Handy–Bessis bounds for the potential 4/r − r + r² (two dimensions, ℓ = 0)

A particle in two dimensions has H = p² + V(r), with V = 4/r − r + r² and ħ = 2m = 1. Its angular momentum is ℓ = 0. Bound the lowest level of this sector, E₀.

Bounds, including derived ones, are rounded outwards (lower ones down, upper ones up). Widths and widening factors come from the printed numbers.

The reduced radial function u obeys −u″ + Uu = Eu, with U = −0.25r⁻² + 4r⁻¹ − r + r², and vanishes at the origin like √r. The lowest state has no node, so μₜ = ∫rᵗ Gu dr, with G = √r, are the moments of a positive measure. For a test function Gh, (H − E)Gh = GR with
  R = −h″ − r⁻¹h′ + (r² − r + 4r⁻¹ − E)h.
At E = E₀, ∫GRu dr = 0. Taking h = rᵗ gives
  μₜ₊₂ − μₜ₊₁ − Eμₜ + 4μₜ₋₁ − t²μₜ₋₂ = 0
With μ₀ = 1, in terms of E, μ₁ and μ₋₁,
  μ₂ = E + μ₁ − 4μ₋₁
  μ₃ = −4 + E + μ₁ + Eμ₁ − 3μ₋₁
  μ₄ = E + E² − 3μ₁ + 2Eμ₁ − 3μ₋₁ − 4Eμ₋₁
  μ₅ = −7E + 2E² + 2μ₁ + 3Eμ₁ + E²μ₁ + 13μ₋₁ − 7Eμ₋₁

Their Hankel matrix must be positive, also when weighted by r⁻¹. For instance,
  μ₂ − μ₁² = E + μ₁ − 4μ₋₁ − μ₁² ≥ 0
  μ₁μ₃ − μ₂² = −E² − 4μ₁ − Eμ₁ + 8Eμ₋₁ + Eμ₁² + 5μ₁μ₋₁ − 16μ₋₁² ≥ 0
Where that fails, some h has R > 0, which the integral above forbids at E₀. At E = 3,
  h = r² + 300r + 200
  h′ = 2r + 300
  h″ = 2
  R = r⁴ + 299r³ − 103r² − 1096r + 596 + 500r⁻¹
R is positive for r > 0, with minimum 38 at r ≈ 1.35. As h > 0 too, the local energy E + R/h exceeds E, and E₀ > 3 (Barta).
At E = 5.5,
  h = r⁶ + 100r⁵ − 1100r⁴ + 3700r³ − 3200r² − 2400r + 200
  h′ = 6r⁵ + 500r⁴ − 4400r³ + 11100r² − 6400r − 2400
  h″ = 30r⁴ + 2000r³ − 13200r² + 22200r − 6400
  R = r⁸ + 99r⁷ − 1205.5r⁶ + 4254r⁵ − 486r⁴ − 26450r³ + 52600r² − 33100r + 2100 + 3200r⁻¹
R is positive for r > 0, with minimum 32 at r ≈ 2.32. Here h changes sign at r ≈ 0.0762 and 2.98. Kept only where h < 0, so that hR < 0, the test function is a trial state of energy below E, so E₀ < 5.5.
The table has the best bounds found as more moments are used, each with an exactly checked h. Diagonalization guides the search for E. The interval's width is relative to the first excitation energy in this sector, E₁ − E₀ ≈ 3.22.

moments up to | matrix size | E₀ | width | seconds
r² | 2 | ≥ 3.4 | — | 0.02
r⁴ | 3 | ≥ 3.6 | — | 0.03
r⁶ | 4 | [4.2, 6.8] | 0.81 | 0.04
r⁸ | 5 | [4.75, 5.29] | 0.17 | 0.04
r¹⁰ | 6 | [4.78, 4.930] | 0.047 | 0.05
r¹² | 7 | [4.886, 4.928] | 0.013 | 0.06
r¹⁴ | 8 | [4.8940, 4.9017] | 0.0024 | 0.07
r¹⁶ | 9 | [4.8972, 4.89853] | 4.1×10⁻⁴ | 0.08
r²⁰ | 11 | [4.898083, 4.898152] | 2.1×10⁻⁵ | 0.1
r²⁴ | 13 | [4.89812867, 4.8981305] | 5.7×10⁻⁷ | 0.2
r²⁸ | 15 | [4.89812898, 4.89812904] | 1.9×10⁻⁸ | 0.3

With moments up to r¹⁰: leaving out the matrix weighted by r⁻¹ widens the interval to [3.4, 9.7], by a factor of 42. Any positive factor may multiply both the measure and the test function, which changes the recursion. With moments up to r¹⁰, and factors scaled to the diagonalized state's size:

factor | E₀ | width
exp(−0.3r) | [4.849, 4.944] | 0.030
exp(−0.6r) | [4.868, 4.98] | 0.035
exp(−1.6r) | [4.850, 4.909] | 0.018
exp(−0.07r²) | [4.869, 4.919] | 0.016
exp(−0.2r²) | [4.8963, 4.908] | 0.0036
exp(−0.4r²) | [4.89797, 4.898135] | 5.1×10⁻⁵

With the factor exp(−0.4r²),
  R = −h″ + (1.6r − r⁻¹)h′ + (0.36r² − r + 1.6 + 4r⁻¹ − E)h
  0.36μₜ₊₂ − μₜ₊₁ + [1.6(t + 1) − E]μₜ + 4μₜ₋₁ − t²μₜ₋₂ = 0
At E = 4.8,
  h = r⁴ − 50r³ + 2000r² + 2000r + 560
  h′ = 4r³ − 150r² + 4000r + 2000
  h″ = 12r² − 300r + 4000
  R = 0.36r⁶ − 19r⁵ + 773.2r⁴ − 1356r³ − 2014.4r² + 4690r − 1792 + 240r⁻¹
R is positive for r > 0, with minimum 22 at r ≈ 1.63. Also h > 0, so E₀ > 4.8.
At E = 4.904,
  h = r⁴ − 2.7r³ − 10r² − 13.5r − 3.26
  h′ = 4r³ − 8.1r² − 20r − 13.5
  h″ = 12r² − 16.2r − 20
  R = 0.36r⁶ − 1.972r⁵ + 2.196r⁴ + 5.1008r³ − 13.4336r² + 10.564r − 3.22896 + 0.46r⁻¹
R is positive for r > 0, with minimum 0.018 at r ≈ 1.14. Here h changes sign at r ≈ 5.17, so E₀ < 4.904.

moments up to | E₀ with this factor | width | seconds
r² | ≥ 2.9 | — | 0.02
r⁴ | [4.80, 6.8] | 0.62 | 0.03
r⁶ | [4.83, 4.9024] | 0.022 | 0.04
r⁸ | [4.89797, 4.9019] | 0.0012 | 0.05
r¹⁰ | [4.89797, 4.898135] | 5.1×10⁻⁵ | 0.05
r¹² | [4.89812884, 4.898135] | 1.9×10⁻⁶ | 0.06
r¹⁴ | [4.89812884, 4.89812902] | 5.6×10⁻⁸ | 0.08

Together, these bounds put E₀ in [4.89812898, 4.89812902].

Let E* be the lowest level for ℓ = 1. With test functions r^(3/2) exp(−0.4r²) h,
  R = −h″ + (1.6r − 3r⁻¹)h′ + (0.36r² − r + 3.2 + 4r⁻¹ − E)h
  0.36μₜ₊₂ − μₜ₊₁ + [1.6(t + 2) − E]μₜ + 4μₜ₋₁ − t(t + 2)μₜ₋₂ = 0
  μ₂ = (−80 + 25E + 25μ₁ − 100μ₋₁)/9
  μ₃ = (−2900 + 625E − 455μ₁ + 225Eμ₁ − 1825μ₋₁)/81
  μ₄ = (58900 − 38375E + 5625E² − 55475μ₁ + 11250Eμ₁ + 98375μ₋₁ − 22500Eμ₋₁)/729
At E = 5.2,
  h = r² + 10r + 10
  h′ = 2r + 10
  h″ = 2
  R = 0.36r⁴ + 2.6r³ − 5.2r² − 10r + 12 + 10r⁻¹
R is positive for r > 0, with minimum 1.6 at r ≈ 1.75. Also h > 0, so E* > 5.2.
At E = 5.45,
  h = r⁴ + 10r³ − 49r² − 130r − 96
  h′ = 4r³ + 30r² − 98r − 130
  h″ = 12r² + 60r − 98
  R = 0.36r⁶ + 2.6r⁵ − 23.49r⁴ + 31.7r³ + 64.89r² − 165.5r + 88 + 6r⁻¹
R is positive for r > 0, with minimum 1.1 at r ≈ 1.32. Here h changes sign at r ≈ 5.14, so E* < 5.45.
Moments up to r¹⁴ put E* in [5.43714952, 5.43714957], and E* − E₀ in [0.53902050, 0.53902059].